Bounds on the strength of the ²A₁ → ²B₁ line of KBe

KBe has a bond of 3.44 Å, with z pointing from K to Be. Ĥ is the Coulomb Hamiltonian of 3 electrons in all 23 def2-SVP orbitals outside a frozen core of 20 electrons, where Hartree–Fock (ROHF) fills 7σ² 8σ¹. Its rounded integrals define a finite-basis problem, not the continuum one. Energies are in mEh, with totals counted from E(ROHF) = −613.626 Eh. The lowest spin-averaged Fock levels are 7σ −316 (85% on Be), 8σ −56 (83% on K), 9σ 29, 3π 39 (64% on Be), 10σ 70 and 4π 88 (67% on K). Percentages are uncertified weights of orbitals on atoms and, below, of vectors in excitations i → a of the ROHF determinant (only the largest are listed).

ψ₀ is the lowest of 1134 ²A₁ states and ψ₁ the lowest of 1010 ²B₁ states (in C₂v), ω above it. In the full point group, either may be one component of a degenerate level. Bound T = |⟨ψ₁|Σx|ψ₀⟩|, with the sum over electrons, in bohr, and this component's oscillator strength f = ⅔ωT² (ω in Eh), given sharp floors under the next level of each symmetry. The trial pairs φ₀, φ₁ start from the determinant with ROHF's occupations and its best combination of single excitations (rank 0/1), and are improved by the Ritz method in their Krylov spaces. Bounds are rounded outwards. Widths are taken from the printed bounds; other table entries, intermediate steps and diagnostics use unrounded values.

As exceptions, the bounds on f, the wavelength and the rate come from the printed ones on T and ω. The sines s₀ and s₁ and the margin e are rounded up, and the percentage after “at least” down.

ψ₁ is 87% 8σ → 3π. The second levels, rounded down and proved by untimed Cholesky factorizations, are β = −6 for ²A₁ (67% 8σ → 9σ) and 30 for ²B₁ (79% 8σ → 4π). Filling the highest eigenvalues of x in these orbitals, 3.84 and 3, with 3 electrons gives ‖Σx‖ ≤ 10.7.

A trial state with mean energy E and spread σ is within an angle tan θ ≤ σ/(β − E) of its target; call the resulting sines s₀ and s₁. Let t = |⟨φ₁|Σx|φ₀⟩|, and let Δ_j = √(‖Σx φ_j‖² − t²) be the size of whatever else the operator makes of φ_j. Splitting each ψ along and across its φ, Cauchy–Schwarz puts T within e = s₁Δ₀ + s₀Δ₁ + s₀s₁‖Σx‖ of t cos θ₀ cos θ₁.

At Krylov 12, tan θ₀ ≤ 2.477/(−6 + 47.223) and tan θ₁ ≤ 4.851/(30 + 11.596), so s₀ = 0.0600 and s₁ = 0.116. There t = 1.263, Δ₀ = 3.09 (54% 8σ → 4π and 33% 7σ → 3π) and Δ₁ = 2.57 (43% 7σ 8σ → 3π² and 11% 8σ → 1δ). So e = 0.116×3.09 + 0.0600×2.57 + 0.0600×0.116×10.7 ≈ 0.59, and T lies between 0.9915×1.263 − e and 1.263 + e, in [0.6, 1.9]. Temple's corrections σ²/(β − E) are 0.149 and 0.566, which put ω in [35.06, 35.78] about E₁ − E₀ = 35.626.
trial pair | dimensions | ms | t | Δ₀ | Δ₁ | s₀ | s₁ | T | ω | f
rank 0/1 | 1/15 | 0.3 | 0.9739 | 3.61 | 2.70 | no bound, as E > β | – | – | – | –
Krylov 2 | 2/2 | 4 | 0.9959 | 3.35 | 2.65 | 0.900 | 0.873 | [0, 15] | [−66, 177] | ≤ 27
Krylov 4 | 4/4 | 7 | 1.083 | 3.17 | 2.60 | 0.376 | 0.541 | [0, 6.0] | [21, 45] | [0, 1.1]
Krylov 6 | 6/6 | 10 | 1.163 | 3.12 | 2.59 | 0.171 | 0.438 | [0, 3.8] | [26, 38] | [0, 0.37]
Krylov 8 | 8/8 | 13 | 1.226 | 3.10 | 2.58 | 0.114 | 0.313 | [0, 2.9] | [31.4, 36.5] | [0, 0.21]
Krylov 12 | 12/12 | 18 | 1.263 | 3.09 | 2.57 | 0.0600 | 0.116 | [0.6, 1.9] | [35.06, 35.78] | [0.008, 0.087]
Krylov 16 | 16/16 | 24 | 1.297 | 3.06 | 2.58 | 0.0313 | 0.0682 | [0.98, 1.61] | [35.38, 35.62] | [0.022, 0.062]
Krylov 24 | 24/24 | 35 | 1.333 | 3.04 | 2.59 | 0.00252 | 0.00390 | [1.314, 1.352] | [35.561, 35.563] | [0.0409, 0.0434]

At Krylov 24, 64% of e comes from the upper state's angle alone; the upper state is 42 below its β, and the lower one 41. T's interval, of first order in the errors, is 2.9% of its middle wide, while ω's, of second order, is 0.0056%. So in this model the line lies at 1281.2 to 1281.3 nm, and the rate of emission from ψ₁ into ψ₀ alone, 4ω³T²/3c³, is between 1.66×10⁶ and 1.77×10⁶ per second. The starting pair gives f = 0.0159, at least 61% too low.

Varying K–Be, with new orbitals, Krylov 24 gives (omitting any geometry where the exact T or ω is too small, or ψ₁ is far from the starting φ₁):
K–Be | upper state | s₀ | s₁ | T | ω
3.00 Å | 88% 8σ → 3π | 0.00362 | 0.00204 | [1.065, 1.097] | [24.245, 24.247]
3.44 Å | 87% 8σ → 3π | 0.00252 | 0.00390 | [1.314, 1.352] | [35.561, 35.563]
4.00 Å | 81% 8σ → 3π | 0.00128 | 0.0154 | [1.754, 1.851] | [48.555, 48.563]
4.60 Å | 62% 8σ → 3π and 25% 8σ → 4π | 0.000624 | 0.0523 | [2.30, 2.57] | [58.481, 58.541]

So T rises at each step from 3.00 Å to 4.60 Å. The energy ω rises at each step from 3.00 Å to 4.60 Å.